The anatomy of a DQG certificate for 6-chlorofulvene (C₆H₅Cl), (10e, 10o)

The model geometry is planar Cs, with these bond lengths in Å: C1–C2 1.34; C1–C5 1.46; C2–C3 1.45; C3–C4 1.34; C4–C5 1.46; C5–C6 1.34; C6–Cl 1.70; C1–H1 1.07; C2–H2 1.07; C3–H3 1.07; C4–H4 1.07; C6–H5 1.08. Angles: C5–C1–C2 108°, C3–C2–C1 109°, C6–C5–C1 129°, Cl–C6–C5 124°, H1–C1–C2 128°, H2–C2–C1 127°, H3–C3–C2 124°, H4–C4–C5 124°, H5–C6–C5 122°. Dihedral: Cl–C6–C5–C1 0°. H is the Coulomb Hamiltonian of 10 electrons in the 10 natural orbitals of a ¹A′ CASSCF/6-31G solution, with 24 inner orbitals (22 a′, 2 a″) kept full. This finite model is defined by its integrals in double precision, and its lower bounds say nothing about the continuum.

Orbitals (Cs labels; main atomic weights):
1 (a′): σ(C3–H3, C4–H4); C3 2p 22%, H3 1s 22%, C4 2p 21%
2 (a′): σ(C3–H3, C4–H4); H4 1s 23%, H3 1s 22%, C4 2p 19%
3 (a″): π(C–C); C5 2p 24%, C4 2p 18%, C1 2p 17%
4 (a″): π(C1–C2, C3–C4); C4 2p 33%, C1 2p 32%, C3 2p 19%
5 (a″): π(C2–C3, C5–C6); C6 2p 40%, C5 2p 24%, C2 2p 18%
6 (a″): mixed π; C1/C2/C4 2p 45%, C6 2p 30%
7 (a″): π*(C–C); C3 2p 34%, C2 2p 31%, C4 2p 19%
8 (a″): π*(C–C); C5 2p 42%, C6 2p 18%, C1 2p 18%
9 (a′): σ*(C3–H3, C4–H4); H4 1s 30%, H3 1s 25%, C4 2p 12%
10 (a′): σ*(C3–H3, C4–H4); H3 1s 29%, H4 1s 24%, C3 2p 14%

The determinant Φ with occupations |2222200000⟩ lies at −689.4267 hartree. E is H's lowest singlet eigenvalue, in millihartree (mEh) from there, and −E will be called the correlation energy. Which spin and symmetry blocks of the D, Q and G conditions carry the lower bound, and which squares hold its slack?

Energy bounds are rounded outwards (lower ones down, upper ones up). The gaps and percentages that follow come from the printed numbers, except the channels' shares in Φ and Ψ, which are rounded to add up to 100%.

⟨H⟩ is linear in the one- and two-electron density matrices (the moments), so its minimum under conditions that every state obeys is a lower bound, here certified in interval arithmetic. The minimizing moments are called the optimum. With annihilators a, occupations n = a†a and their total N, ⟨B†B⟩ ≥ 0 for any linear combination B of monomials aa (D), a†a† (Q) or a†a (G). The moments are spin-invariant, and obey the sum rules ⟨X(N − 10)⟩ = ⟨XS_z⟩ = 0 for X = 1 or a†a. So the 10 electrons form 15 singlet and 30 triplet pairs, as do the 10 holes. The singlet operators are P(p,q) = (a_p↑a_q↓ + a_q↑a_p↓)/√2, P(p,p) = a_p↑a_p↓ and C(p,q) = (a†_p↑a_q↑ + a†_p↓a_q↓)/√2, and the triplets are represented by R(p,q) = a_p↑a_q↑ and M(p,q) = a†_p↑a_q↓. Each condition thus splits into a singlet and a triplet channel, which are matrices with a row for each operator.

Full CI (9,772 ¹A′ functions) gives a state Ψ with the leading weights |2222200000⟩ 0.845, |2222020000⟩ 0.026, |2211211000⟩ 0.016, |2220220000⟩ 0.014, |2221111000⟩ 0.012, |2212110100⟩ 0.012 and occupations 1.982, 1.981, 1.943, 1.886, 1.880, 0.157, 0.071, 0.064, 0.019, 0.018. Ψ proves E ≤ −127.97 and is numerically exact, so a lower bound's gap to that is its own slack. DQG gives E ≥ −143.47 in 1.2 s, a gap of 15.50 mEh, or 12% of the correlation energy.

The multipliers found write H − L = Σ w B†B, with L the bound and w ≥ 0 in mEh, up to the sum rules and the spin average. So in Φ the squares add up to −L = 143.47 mEh. These are the largest, with the leading terms of each normalized B (all such details are uncertified).
block | terms of B that annihilate Φ | its other terms | w | ⟨B†B⟩ in Φ | product
G triplet A′ | 0.66 M(5,8) − 0.41 M(5,6) − 0.40 M(3,8) + … | 0.16 M(6,5) − 0.10 M(8,5) + 0.09 M(8,3) − 0.04 M(6,3) + … | 341 | 0.045 | 15.3
G singlet A′ | 0.65 C(1,10) − 0.60 C(2,9) + 0.14 C(4,7) + … | −0.11 C(2,2) − 0.10 C(1,1) + 0.09 C(5,5) + 0.07 C(3,3) + 0.06 C(10,1) + … | 886 | 0.016 | 14.2
G triplet A′ | 0.47 M(3,7) + 0.40 M(4,7) − 0.36 M(3,8) + … | 0.10 M(6,4) − 0.08 M(7,4) + 0.07 M(8,4) + 0.06 M(6,5) − 0.06 M(7,5) + … | 315 | 0.037 | 11.7
G singlet A′ | 0.55 C(1,9) − 0.54 C(2,10) − 0.22 C(10,10) + … | −0.21 C(2,2) − 0.21 C(1,1) + 0.15 C(3,3) + 0.14 C(5,5) + 0.12 C(4,4) + … | 1010 | 0.0096 | 9.70
That is 35% of the sum.

In Ψ they add up to the gap, and the bound would be exact if every B annihilated Ψ. These are the largest there.
block | terms of B that annihilate Φ | its other terms | w | ⟨B†B⟩ in Ψ | product
G singlet A″ | 0.47 C(1,4) − 0.44 C(7,10) − 0.37 C(1,3) + … | 0.02 C(9,4) − 0.01 C(9,3) + … | 175 | 0.0053 | 0.928
G singlet A″ | 0.48 C(2,4) + 0.46 C(7,9) − 0.38 C(2,3) + … | none above 0.01 | 167 | 0.0055 | 0.919
G singlet A′ | 0.45 C(9,10) − 0.44 C(1,2) + 0.44 C(10,9) + … | 0.05 C(7,4) − 0.04 C(6,5) − 0.03 C(6,3) + 0.03 C(6,4) − 0.02 C(2,2) + … | 1269 | 0.00067 | 0.850
G singlet A′ | 0.39 C(2,10) − 0.37 C(1,9) − 0.25 C(6,7) + … | 0.21 C(5,5) − 0.20 C(1,1) − 0.19 C(2,2) + 0.13 C(3,3) − 0.05 C(9,1) + … | 914 | 0.00069 | 0.631
That is 21% of the sum.

Each channel's share of those two sums, over all its squares before rounding, and the bound without it:
channel | rows | in Φ | in Ψ | E ≥ without it | factor on the gap
D singlet | 55 | 12% | 12% | −148.3 | ×1.31
D triplet | 45 | < 1% | 9% | −145.21 | ×1.11
Q singlet | 55 | 14% | 9% | −147.69 | ×1.27
Q triplet | 45 | < 1% | 2% | −143.61 | ×1.01
G singlet | 100 | 41% | 46% | −876 | ×48.3
G triplet | 100 | 33% | 22% | −156.4 | ×1.83

Without the G singlet, the optimum violates G, for example on orbitals 3 [π(C–C)], 5 [π(C2–C3, C5–C6)] and 9, 10 [σ*(C3–H3, C4–H4)]. Take B₁ = a†₃↑a₁₀↑ and B₂ = a†₅↑a₉↑.
rounded mean of | Ψ | optimum
B₁†B₁ = (1−n₃↑)n₁₀↑ = n₁₀↑ − n₃↑n₁₀↑ | 0.000 | 0.217
B₂†B₂ = (1−n₅↑)n₉↑ = n₉↑ − n₅↑n₉↑ | 0.001 | 0.210
B₁†B₂ = a†₁₀↑a₃↑a†₅↑a₉↑ = −a†₅↑a†₁₀↑a₉↑a₃↑ | 0.000 | 0.303
In the last column the cross term's size exceeds the Cauchy–Schwarz limit √(0.217×0.210) = 0.213. For B = B₁ − B₂, ⟨B†B⟩ = 0.217 + 0.210 − 2×0.303 = −0.179, against 0.001 in Ψ.

Without the G triplet, the optimum violates G, for example on orbitals 1, 2 [σ(C3–H3, C4–H4)]. Take B₁ = a†₂↑a₁↓ and B₂ = a†₁↑a₂↓.
rounded mean of | Ψ | optimum
B₁†B₁ = n₁↓(1−n₂↑) = n₁↓ − n₁↓n₂↑ | 0.006 | 0.002
B₂†B₂ = (1−n₁↑)n₂↓ = n₂↓ − n₁↑n₂↓ | 0.005 | 0.002
B₁†B₂ = a†₁↓a₂↑a†₁↑a₂↓ = −a†₁↑a†₁↓a₂↓a₂↑ | −0.004 | −0.006
In the last column the cross term's size exceeds the Cauchy–Schwarz limit √(0.002×0.002) = 0.002. For B = B₁ + B₂, ⟨B†B⟩ = 0.002 + 0.002 − 2×0.006 = −0.008, against 0.003 in Ψ.

Without the D singlet, the optimum violates D, for example on orbitals 3 [π(C–C)], 4 [π(C1–C2, C3–C4)], 5 [π(C2–C3, C5–C6)], 6 [mixed π] and 7, 8 [π*(C–C)]. Take B₁ = a₆↓a₃↑, B₂ = a₇↓a₄↑ and B₃ = a₈↓a₅↑.
rounded mean of | Ψ | optimum
B₁†B₁ = n₃↑n₆↓ | 0.0693 | 0.0895
B₂†B₂ = n₄↑n₇↓ | 0.0196 | 0.0151
B₃†B₃ = n₅↑n₈↓ | 0.0189 | 0.0150
B₁†B₂ = a†₃↑a†₆↓a₇↓a₄↑ | 0.0169 | 0.0187
B₁†B₃ = a†₃↑a†₆↓a₈↓a₅↑ | −0.0171 | −0.0177
B₂†B₃ = a†₄↑a†₇↓a₈↓a₅↑ | 0.0082 | 0.0098
For B = B₁ − 2B₂ + 2B₃, the last column gives ⟨B†B⟩ = 0.0895 + 4×0.0151 + 4×0.0150 − 4×0.0187 − 4×0.0177 − 8×0.0098 = −0.0141, against 0.0217 in Ψ.

Without the Q singlet, the optimum violates Q, for example on orbitals 4 [π(C1–C2, C3–C4)], 5 [π(C2–C3, C5–C6)] and 6 [mixed π]. Take B₁ = a†₆↑a†₆↓, B₂ = a†₅↑a†₅↓ and B₃ = a†₄↑a†₄↓.
rounded mean of | Ψ | optimum
B₁†B₁ = (1−n₆↑)(1−n₆↓) = 1 − n₆↑ − n₆↓ + n₆↑n₆↓ | 0.890 | 0.877
B₂†B₂ = (1−n₅↑)(1−n₅↓) = 1 − n₅↑ − n₅↓ + n₅↑n₅↓ | 0.042 | 0.048
B₃†B₃ = (1−n₄↑)(1−n₄↓) = 1 − n₄↑ − n₄↓ + n₄↑n₄↓ | 0.036 | 0.032
B₁†B₂ = a₆↓a₆↑a†₅↑a†₅↓ = a†₅↑a†₅↓a₆↓a₆↑ | −0.156 | −0.193
B₁†B₃ = a₆↓a₆↑a†₄↑a†₄↓ = a†₄↑a†₄↓a₆↓a₆↑ | −0.114 | −0.081
B₂†B₃ = a₅↓a₅↑a†₄↑a†₄↓ = a†₄↑a†₄↓a₅↓a₅↑ | 0.015 | −0.006
For B = B₁ + 3B₂ + 2B₃, the last column gives ⟨B†B⟩ = 0.877 + 9×0.048 + 4×0.032 − 6×0.193 − 4×0.081 − 12×0.006 = −0.117, against 0.200 in Ψ.

Without the D triplet, the optimum violates D, for example on orbitals 1, 2 [σ(C3–H3, C4–H4)] and 9, 10 [σ*(C3–H3, C4–H4)]. Take B₁ = a₉↑a₁↑ and B₂ = a₁₀↑a₂↑.
rounded mean of | Ψ | optimum
B₁†B₁ = n₁↑n₉↑ | 0.0047 | 0.0024
B₂†B₂ = n₂↑n₁₀↑ | 0.0043 | 0.0018
B₁†B₂ = a†₁↑a†₉↑a₁₀↑a₂↑ | 0.0040 | 0.0036
In the last column the cross term's size exceeds the Cauchy–Schwarz limit √(0.0024×0.0018) = 0.0021. For B = B₁ − B₂, ⟨B†B⟩ = 0.0024 + 0.0018 − 2×0.0036 = −0.0030, against 0.0010 in Ψ.

Dropping a single symmetry block of G gives these lower bounds, and factors on the gap.
symmetry | rows | singlet | triplet
A′ | 52 | −831 (×45.4) | −156.3 (×1.83)
A″ | 48 | −147.34 (×1.25) | −143.47 (×1.00)